A ladder of bounds on the lowest ¹A′, ³A′ and ³A″ levels of He₃⁴⁺ (triangle with sides R and 3R/2 at 90°, R = 1.25 bohr)

Two electrons move in the continuum around fixed nuclei: He(1) is a distance R from He(2) and He(3) is 3R/2 from it, at an angle of 90°, where R = 1.25. In atomic units Ĥ = h₁ + h₂ + 1/r₁₂, with h = −∇²/2 − 2/r_He(1) − 2/r_He(2) − 2/r_He(3). Energies omit the nuclear repulsion, 4/1.25 + 4/1.875 + 4/2.2535 ≈ 7.108. The point group is Cs, with He(1) at (1.04, 0, 0), He(2) at (0.04, −0.75, 0) and He(3) at (−1.08, 0.75, 0). In each of the sectors ¹A′ (totally symmetric), ³A′ and ³A″ (transforming like z), the levels are E₀ ≤ E₁ ≤ …, with each multiplet counted once. Enclose E₀.

Bounds are rounded outwards (lower ones and ρ down, upper ones up). Percentage gaps come from the printed numbers.

The simplest bound unites the centres. With the hydrogen-like g_A = −∇²/2 − 6/r_A, h = (1/3)g_He(1) + (1/3)g_He(2) + (1/3)g_He(3), so dropping the repulsion and filling each g's shells gives at least −36 for singlets (1s²) and −22.5 for triplets (1s 2s). The states of h below −1.52 are counted by the eigenvalues above 1 of its Birman–Schwinger kernel. Expanding that in 1518 Sturmians, with a bound on the rest, shows that eigenvalue number 13 is at most 0.944, so there are only 12: 9×a′ + 3×a″. Gaussian orbitals |i⟩ approximate those, and 3×a″ + 8×a′ more allow for correlation. Bounds on their residuals prove h ≥ Σ eᵢ|i⟩⟨i| − 1.52(1 − P), where P projects on all 23. These are the main ones used below, with their radius about the centre of charge, their mean inverse distance from each kind of centre (which shows where they sit) and their e:

orbital | √⟨r²⟩ | ⟨1/r_He(1)⟩ | ⟨1/r_He(2)⟩ | ⟨1/r_He(3)⟩ | e
1a′ | 1.03 | 1.36 | 1.58 | 0.57 | −5.013
2a′ | 1.42 | 0.80 | 0.63 | 1.73 | −3.965
3a′ | 1.29 | 1.29 | 1.41 | 0.71 | −3.686
1a″ | 1.60 | 0.69 | 0.74 | 0.54 | −2.581
4a′ | 1.7 | 0.76 | 0.71 | 0.72 | −2.389
2a″ | 2.2 | 0.52 | 0.51 | 0.60 | −1.837
3a″ | 2.3 | 0.50 | 0.54 | 0.42 | −1.657

¹A′ has 17·18/2 (a′⊗a′) + 6·7/2 (a″⊗a″) = 174 configurations. ³A′ has 17·16/2 (a′⊗a′) + 6·5/2 (a″⊗a″) = 151 configurations. ³A″ has 17·6 (a′⊗a″) = 102 configurations. Without repulsion a configuration has its bare energy, the sum of its e. A state with an electron outside P is only known to lie above −5.013 − 1.52 = −6.533, a ceiling on every bound from these orbitals. Bazley's projection restores part of the repulsion: by Cauchy–Schwarz, 1/r₁₂ is at least the operator that is (Q r₁₂ Q)⁻¹ on a set Q of configurations and 0 elsewhere, so that replacement lowers every level.

Alone in Q, a configuration is lifted by 1/⟨r₁₂⟩, which is less than its true ⟨1/r₁₂⟩, while the others stay at their bare energies. The lowest few are:

sector | configuration | bare | ⟨r₁₂⟩ | bare + 1/⟨r₁₂⟩ | ⟨1/r₁₂⟩
¹A′ | (1a′)² | −5.013 − 5.013 = −10.026 | 1.159 | −9.16 | 1.15
¹A′ | 1a′ 2a′ | −5.013 − 3.965 = −8.978 | 1.702 | −8.39 | 0.781
¹A′ | 1a′ 3a′ | −5.013 − 3.686 = −8.699 | 1.170 | −7.84 | 1.24
¹A′ | (2a′)² | −3.965 − 3.965 = −7.930 | 1.445 | −7.24 | 1.05
³A′ | 1a′ 2a′ | −5.013 − 3.965 = −8.978 | 1.989 | −8.48 | 0.563
³A′ | 1a′ 3a′ | −5.013 − 3.686 = −8.699 | 1.632 | −8.09 | 0.701
³A′ | 2a′ 3a′ | −3.965 − 3.686 = −7.651 | 2.136 | −7.18 | 0.523
³A′ | 1a′ 4a′ | −5.013 − 2.389 = −7.402 | 1.838 | −6.86 | 0.642
³A″ | 1a′ 1a″ | −5.013 − 2.581 = −7.594 | 1.816 | −7.04 | 0.641
³A″ | 1a′ 2a″ | −5.013 − 1.837 = −6.850 | 2.329 | −6.42 | 0.502
³A″ | 1a′ 3a″ | −5.013 − 1.657 = −6.670 | 2.344 | −6.24 | 0.501
³A″ | 2a′ 1a″ | −3.965 − 2.581 = −6.546 | 2.104 | −6.07 | 0.547

With Q made of all configurations of the lowest orbitals (7.2 s in all), each sector's first two levels are bounded as follows:

orbitals | size of Q in ¹A′ | E₀ ≥ | E₁ ≥ | size of Q in ³A′ | E₀ ≥ | E₁ ≥ | size of Q in ³A″ | E₀ ≥ | E₁ ≥
1 | 1 | −9.164 | −8.978 | 0 | −8.978 | −8.699 | 0 | −7.594 | −6.850
2 | 3 | −9.154 | −8.699 | 1 | −8.699 | −8.476 | 0 | −7.594 | −6.850
3 | 6 | −9.125 | −8.370 | 3 | −8.475 | −8.076 | 0 | −7.594 | −6.850
4 | 7 | −9.121 | −8.370 | 3 | −8.475 | −8.076 | 3 | −7.043 | −6.850
6 | 16 | −9.104 | −8.357 | 10 | −8.461 | −8.066 | 5 | −7.038 | −6.850
9 | 31 | −9.097 | −8.347 | 22 | −8.457 | −8.060 | 14 | −7.030 | −6.670
12 | 51 | −9.094 | −8.342 | 39 | −8.454 | −8.053 | 27 | −7.026 | ceiling
17 | 101 | −9.078 | −8.333 | 84 | −8.447 | −8.045 | 52 | −7.008 | ceiling
23 | 174 | −9.047 | −8.313 | 151 | −8.441 | −8.022 | 102 | −6.997 | ceiling

For a normalized ψ of K symmetrized correlated Gaussians, λ = ⟨Ĥ⟩ is an upper bound and r = (Ĥ − λ)ψ is the residual. If λ < ρ ≤ E₁, then (Ĥ − E₀)(Ĥ − ρ) ≥ 0, which gives Temple's E₀ ≥ λ − ‖r‖²/(ρ − λ). Even with half its kinetic energy, h is certified to stay above −7.4. So with T the electrons' kinetic energy and any s > 0, Ĥ + c ≥ (T + s)/2 for c = 14.8 + s/2. Dividing the product by Ĥ + c discounts the residual's short wavelengths, and gives the weighted bound E₀ ≥ λ − μ(ρ + c)/(ρ − λ) for a certified μ ≥ 2⟨r|(T + s)⁻¹|r⟩. Both norms are rounded up far enough to cover the rounding of λ.

¹A′ has ρ = −8.313, s = 2 and c = 15.8:

K | λ | ‖r‖² | μ | Temple's bound | weighted bound | seconds
4 | −8.828 | 8.24 | 0.246 | −24.9 | −12.405 | 0.07
8 | −8.931 | 6.53 | 0.130 | −19.5 | −10.506 | 0.1
16 | −8.976 | 4.32 | 0.0526 | −15.50 | −9.570 | 0.3
32 | −8.996 | 2.71 | 0.0125 | −12.97 | −9.134 | 0.6
64 | −9.0010 | 1.22 | 0.00188 | −10.78 | −9.0215 | 1.8
128 | −9.00172 | 0.564 | 0.000227 | −9.821 | −9.00419 | 5.6
256 | −9.001797 | 0.227 | 2.74×10⁻⁵ | −9.332 | −9.002095 | 21

In the last row ρ − λ = 0.688797, so the weighted bound subtracts 2.74×10⁻⁵·7.487/0.688797 ≤ 0.000298.

³A′ has ρ = −8.022, s = 2 and c = 15.8:

K | λ | ‖r‖² | μ | Temple's bound | weighted bound | seconds
4 | −8.261 | 9.80 | 0.307 | −49.3 | −18.252 | 0.05
8 | −8.369 | 7.07 | 0.110 | −28.8 | −10.835 | 0.1
16 | −8.416 | 4.54 | 0.0368 | −20.0 | −9.143 | 0.3
32 | −8.429 | 2.73 | 0.00979 | −15.14 | −8.617 | 0.6
64 | −8.4331 | 1.27 | 0.00135 | −11.53 | −8.4587 | 1.6
128 | −8.43362 | 0.500 | 0.000168 | −9.65 | −8.43680 | 5.3
256 | −8.433680 | 0.184 | 1.90×10⁻⁵ | −8.881 | −8.434039 | 20

In the last row ρ − λ = 0.411680, so the weighted bound subtracts 1.90×10⁻⁵·7.778/0.411680 ≤ 0.000359.

³A″ has ρ = −6.533, s = 5 and c = 17.3:

K | λ | ‖r‖² | μ | Temple's bound | weighted bound | seconds
4 | −6.879 | 4.22 | 0.117 | −19.1 | −10.520 | 0.08
8 | −6.950 | 3.39 | 0.0507 | −15.08 | −8.260 | 0.2
16 | −6.973 | 1.99 | 0.0157 | −11.50 | −7.358 | 0.5
32 | −6.981 | 0.907 | 0.00434 | −9.01 | −7.086 | 1.1
64 | −6.9832 | 0.654 | 0.00101 | −8.44 | −7.0074 | 2.8
128 | −6.98366 | 0.302 | 0.000296 | −7.654 | −6.99074 | 8.6
256 | −6.98377 | 0.126 | 5.45×10⁻⁵ | −7.264 | −6.98508 | 33

In the last row ρ − λ = 0.45077, so the weighted bound subtracts 5.45×10⁻⁵·10.767/0.45077 ≤ 0.00131.

Here are the lower bounds together. In brackets is each one's gap to the best upper bound, relative to the ionization energy (the ion's ground energy, from a separate trial function, less this level's upper bound: −5.011 + 9.001 = 3.990 for ¹A′, −5.011 + 8.433 = 3.422 for ³A′, −5.011 + 6.983 = 1.972 for ³A″).

method | ¹A′ | ³A′ | ³A″
united centres | −36 (677%) | −22.5 (411%) | −22.5 (787%)
bare | −10.026 (26%) | −8.978 (16%) | −7.594 (31%)
Bazley, one configuration | −9.164 (4.1%) | −8.699 (7.8%) | −7.044 (3.1%)
Bazley, 23 orbitals | −9.047 (1.1%) | −8.441 (0.21%) | −6.997 (0.67%)
Temple | −9.332 (8.3%) | −8.881 (13%) | −7.264 (14%)
weighted | −9.002095 (0.0075%) | −8.434039 (0.010%) | −6.98508 (0.066%)
E₀ ∈ | [−9.002095, −9.001797] | [−8.434039, −8.433680] | [−6.98508, −6.98377]

³A′ − ¹A′ is in [0.567758, 0.568415], and the first row whose bound on ³A′ proves that order is "bare". ³A″ − ¹A′ is in [2.016717, 2.018325], and the first row whose bound on ³A″ proves that order is "bare". Adding at least 7.108 for the centres puts ¹A′ above −1.895, at least 2.105 above separated ground-state He⁺ + He⁺ + He²⁺ (−2 − 2 = −4). Adding at least 7.108 for the centres puts ³A′ above −1.327, at least 2.673 above separated ground-state He⁺ + He⁺ + He²⁺. The lowest triplet is ³A′, as the same methods give ³A″ ≥ −6.98508. The last trial functions have these means, which are not bounds (Σ runs over the electrons, and equivalent centres are averaged):

state | kinetic energy | r₁₂ | 1/r₁₂ | Σ1/r_He(1) | Σ1/r_He(2) | Σ1/r_He(3)
¹A′ | 3.565 | 1.42 | 0.903 | 2.560 | 2.843 | 1.332
³A′ | 4.277 | 2.10 | 0.523 | 2.071 | 2.109 | 2.437
³A″ | 3.047 | 2.01 | 0.575 | 1.975 | 2.207 | 1.121